An angle-dependent inverse-square term in three dimensions

(a) In polar coordinates in three dimensions, let K = −∇² + 4r² + V(θ)/r² with V = 1 − 4 cos θ + 2 cos²θ (ħ²/2m = 1). Decide whether K is bounded below, and if so enclose its lowest energy E₀.
(b) As in (a), with V = −4 cos θ + 4 cos²θ.
(c) As in (a), with V = −4 cos θ + 6 cos²θ.

Bounds are rounded outwards (lower ones down, upper ones up). Gaps and percentages come from the rounded numbers as printed.

(a) Let Λ be the lowest level of the angular operator H = L² + V. The radial problem has Λ/r², so by Hardy's inequality K is bounded below if Λ > −1/4, and not if Λ < −1/4. The ground state of H has no node, so work among functions of θ alone. The angular Laplacian is Δψ = ψ″ + ψ′ cot θ, with weight sin θ. With c = cos θ ∈ [−1, 1], V = 2c² − 4c + 1.

For real W(θ), integrating ‖ψ′ + Wψ‖² by parts gives H = A†A + U, with A = d/dθ + W and U = V + div W − W², where div W = W′ + W cot θ. As A†A ≥ 0, Λ ≥ inf U, and a number lies under U if the difference can be written with no negative term. With W = (bc + a) sin θ, U = b²c⁴ + 2abc³ + (a² − b² + 3b + 2)c² + (−2ab + 2a − 4)c − a² − b + 1, and inf U is largest near a = 1.14 and b = −0.539. For W = (11/10 − c/2) sin θ,
  div W = −3c²/2 + 11c/5 + 1/2 and W² = −c⁴/4 + 11c³/10 − 24c²/25 − 11c/10 + 121/100
  U = c⁴/4 − 11c³/10 + 73c²/50 − 7c/10 + 29/100
  U − 112/625 = (c − 2/5)²[(1 − c)(13/20 − c/4) + 1/25] + (1/100)(c − 1/5)² ≥ 0
so Λ ≥ 112/625 > 0.179.

Take ψ = 1 + 7c/6 + c²/3, so that ψ′ = (−2c/3 − 7/6) sin θ. Averaging over the normalized measure, ⟨cⁿ⁺²⟩/⟨cⁿ⟩ = (n + 1)/(n + 3) and odd moments vanish, so ⟨c²⟩ = 1/3, ⟨c⁴⟩ = 1/5 and ⟨c⁶⟩ = 1/7. Then
  norm = ⟨c⁴/9 + 7c³/9 + 73c²/36 + 7c/3 + 1⟩ = 1/45 + 73/108 + 1 = 917/540
  kinetic = ⟨−4c⁴/9 − 14c³/9 − 11c²/12 + 14c/9 + 49/36⟩ = −4/45 − 11/36 + 49/36 = 29/30
  potential = ⟨2c⁶/9 + 10c⁵/9 + 19c⁴/18 − 8c³/3 − 191c²/36 − 5c/3 + 1⟩ = 2/63 + 19/90 − 191/108 + 1 = −1987/3780
and Λ ≤ (29/30 − 1987/3780)/(917/540) = 1667/6419 < 0.260.

So K is bounded below. Its Friedrichs extension has E₀ = 4(1 + √(Λ + 1/4)), which increases with Λ: E₀ ≥ 4(1 + √(1073/2500)) = 4 + 2√1073/25 > 6.620 and E₀ ≤ 4(1 + √(13087/25676)) < 6.856.

So 6.620 ≤ E₀ ≤ 6.856, a gap of 3.4% of E₀ itself. Numerically (uncertified) E₀ ≈ 6.8464. On the same scale the lower bound misses it by 3.3%, and the upper by 0.14%.

(b) With c = cos θ ∈ [−1, 1], V = 4c² − 4c.

With W = (bc + a) sin θ, U = b²c⁴ + 2abc³ + (a² − b² + 3b + 4)c² + (−2ab + 2a − 4)c − a² − b, and inf U is largest near a = 0.971 and b = −0.962. For W = (1 − c) sin θ,
  div W = −3c² + 2c + 1 and W² = −c⁴ + 2c³ − 2c + 1
  U = c⁴ − 2c³ + c²
  U = c²(1 − c)² ≥ 0
so Λ ≥ 0.

Take ψ = 1 + c, so that ψ′ = −sin θ. Averaging over the normalized measure, ⟨cⁿ⁺²⟩/⟨cⁿ⟩ = (n + 1)/(n + 3) and odd moments vanish, so ⟨c²⟩ = 1/3 and ⟨c⁴⟩ = 1/5. Then
  norm = ⟨c² + 2c + 1⟩ = 1/3 + 1 = 4/3
  kinetic = ⟨−c² + 1⟩ = −1/3 + 1 = 2/3
  potential = ⟨4c⁴ + 4c³ − 4c² − 4c⟩ = 4/5 − 4/3 = −8/15
and Λ ≤ (2/3 − 8/15)/(4/3) = 1/10 = 0.1.

So K is bounded below. Its Friedrichs extension has E₀ = 4(1 + √(Λ + 1/4)), which increases with Λ: E₀ ≥ 4(1 + √(1/4)) = 6 and E₀ ≤ 4(1 + √(7/20)) = 4 + 2√35/5 < 6.37.

So 6.00 ≤ E₀ ≤ 6.37, a gap of 5.9% of E₀ itself. Numerically (uncertified) E₀ ≈ 6.277. On the same scale the lower bound misses it by 4.4%, and the upper by 1.5%.

(c) With c = cos θ ∈ [−1, 1], V = 6c² − 4c.

With W = (bc + a) sin θ, U = b²c⁴ + 2abc³ + (a² − b² + 3b + 6)c² + (−2ab + 2a − 4)c − a² − b, and inf U is largest near a = 0.860 and b = −1.42. For W = (17/20 − 7c/5) sin θ,
  div W = −21c²/5 + 17c/10 + 7/5 and W² = −49c⁴/25 + 119c³/50 + 99c²/80 − 119c/50 + 289/400
  U = 49c⁴/25 − 119c³/50 + 9c²/16 + 2c/25 + 271/400
  U − 33/50 = (49/25)(c² − 17c/28 − 1/20)² + (9/250)(c − 13/24)² + 163/80000 ≥ 0
so Λ ≥ 33/50 = 0.66.

Take ψ = 1 + 2c/3 − c²/3, so that ψ′ = (2c/3 − 2/3) sin θ. Averaging over the normalized measure, ⟨cⁿ⁺²⟩/⟨cⁿ⟩ = (n + 1)/(n + 3) and odd moments vanish, so ⟨c²⟩ = 1/3, ⟨c⁴⟩ = 1/5 and ⟨c⁶⟩ = 1/7. Then
  norm = ⟨c⁴/9 − 4c³/9 − 2c²/9 + 4c/3 + 1⟩ = 1/45 − 2/27 + 1 = 128/135
  kinetic = ⟨−4c⁴/9 + 8c³/9 − 8c/9 + 4/9⟩ = −4/45 + 4/9 = 16/45
  potential = ⟨2c⁶/3 − 28c⁵/9 + 4c⁴/9 + 80c³/9 + 2c²/3 − 4c⟩ = 2/21 + 4/45 + 2/9 = 128/315
and Λ ≤ (16/45 + 128/315)/(128/135) = 45/56 < 0.804.

So K is bounded below. Its Friedrichs extension has E₀ = 4(1 + √(Λ + 1/4)), which increases with Λ: E₀ ≥ 4(1 + √(91/100)) = 4 + 2√91/5 > 7.815 and E₀ ≤ 4(1 + √(59/56)) = 4 + √826/7 < 8.106.

So 7.815 ≤ E₀ ≤ 8.106, a gap of 3.6% of E₀ itself. Numerically (uncertified) E₀ ≈ 8.0076. On the same scale the lower bound misses it by 2.4%, and the upper by 1.2%.